Seven quantum particles joined as a zigzag strip of five triangles: bounds from springs

Seven distinguishable particles of mass 1 move in the three-dimensional continuum at zero total momentum. They are bonded along 12, 13, 23, 24, 34, 35, 45, 46, 56, 57, 67, and H = Σpᵢ²/2mᵢ + Σ_bonds v(r), with ħ = 1. Bound the ground-state energy E for v = √r and v = r^(3/2).

Bounds are rounded outwards (lower ones down, upper ones up), and the constants in their formulas in the safe direction. Percentages come from the printed numbers.

If the kinetic energy is at least Σap², with each p conjugate to its bond, then E is at least the sum of the lowest levels e(a) of ap² + v. The naive split divides each particle's 1/2m equally among its bonds. Any springs kr²/2 on the bonds give a split that wastes nothing: if their ground state has ⟨r²⟩ = (3/2)D on a bond, then a = kD²/2 and p = Σₗ⟨rₗ·r⟩pₗ/⟨r²⟩ (optimized Hall–Post). In the tables D, a and e are rounded down in turn, and sums count each bond of a row. For k = 1 the normal modes' z = ω² solve (z − 4)(z² − 8z + 14)(z³ − 10z² + 28z − 18) = 0, and are 0.914, 2.59, 3.57, 4, 5.41, 5.51, so Σω = ΣD ≈ 11.13.
bonds | naive a | D | a
12, 67 | 1/4 + 1/6 = 5/12 | 1.098396 | 0.603236
13, 57 | 1/4 + 1/8 = 3/8 | 1.073304 | 0.575990
23, 56 | 1/6 + 1/8 = 7/24 | 0.961353 | 0.462099
24, 46 | 1/6 + 1/8 = 7/24 | 1.012961 | 0.513044
34, 45 | 1/8 + 1/8 = 1/4 | 0.926431 | 0.429137
35 | 1/8 + 1/8 = 1/4 | 0.984146 | 0.484271

For v = √r, scaling gives e(a) ≥ 1.83339 a^(1/5). The best springs obey k ∝ 1/D^(3/4), solved by iteration (0.06 s) and rounded.
bond | naive e | e at k = 1 | tuned k | D | a | e
12 (×2) | 1.538 | 1.65711 | 0.84 | 1.18214 | 0.58693 | 1.64805
13 (×2) | 1.506 | 1.64186 | 0.86 | 1.14770 | 0.56640 | 1.63636
23 (×2) | 1.432 | 1.57109 | 0.96 | 0.99647 | 0.47661 | 1.58083
24 (×2) | 1.432 | 1.60430 | 0.92 | 1.04873 | 0.50592 | 1.59982
34 (×2) | 1.389 | 1.54801 | 1 | 0.94266 | 0.44430 | 1.55879
35 | 1.389 | 1.58588 | 0.95 | 1.00719 | 0.48185 | 1.58429
Summing over bonds gives E ≥ 15.983 (naive), 17.63062 (k = 1) and 17.63199 (tuned k). Parabolas α + 0.218 kr²/2 that touch v lie above it, so envelope theory gives Σα + (3/2)Σω ≤ 11.201 + 15.968 × √0.218, and E ≤ 18.657. A Gaussian with variances sD has ⟨H⟩ ≤ 3.9920/s + 13.752 s^(1/4), so E ≤ 17.712 at s = 1.13. Write it as exp(−ρ²/4s). Any function of this hyperradius ρ sees at most −0.88712∇² + 6.7471 √ρ in 18 dimensions, the operator that reproduces those terms, so E ≤ 17.696.
Thus 17.63199 ≤ E ≤ 17.696. Relative to the best upper bound, the three splits fall short by 9.7%, 0.37% and 0.36%, and the envelope misses by 5.4%. Tuning the springs closes 2% of the gap left at k = 1.

For v = r^(3/2), scaling gives e(a) ≥ 2.70809 a^(3/7). The best springs obey k ∝ 1/D^(1/4), solved by iteration (0.06 s) and rounded.
bond | naive e | e at k = 1 | tuned k | D | a | e
12 (×2) | 1.860 | 2.180651 | 0.95 | 1.121740 | 0.597692 | 2.172039
13 (×2) | 1.778 | 2.137882 | 0.96 | 1.093447 | 0.573900 | 2.134554
23 (×2) | 1.597 | 1.945262 | 0.99 | 0.970839 | 0.466551 | 1.953271
24 (×2) | 1.597 | 2.034434 | 0.98 | 1.022026 | 0.511823 | 2.032357
34 (×2) | 1.494 | 1.884535 | 1 | 0.931053 | 0.433429 | 1.892589
35 | 1.494 | 1.984728 | 0.98 | 0.991893 | 0.482087 | 1.980887
Summing over bonds gives E ≥ 18.146 (naive), 22.350256 (k = 1) and 22.350507 (tuned k). Parabolas α + 1.45 kr²/2 that touch v lie above it, so envelope theory gives Σα + (3/2)Σω ≤ 3.278 + 16.486 × √1.45, and E ≤ 23.130. A Gaussian with variances sD has ⟨H⟩ ≤ 4.12138/s + 24.0751 s^(3/4), so E ≤ 22.369 at s = 0.43. Functions of its hyperradius see at most −0.915863∇² + 2.78352 ρ^(3/2) in 18 dimensions, so E ≤ 22.365.
Thus 22.350507 ≤ E ≤ 22.365. Relative to the best upper bound, the three splits fall short by 19%, 0.066% and 0.065%, and the envelope misses by 3.4%. Tuning the springs closes 2% of the gap left at k = 1.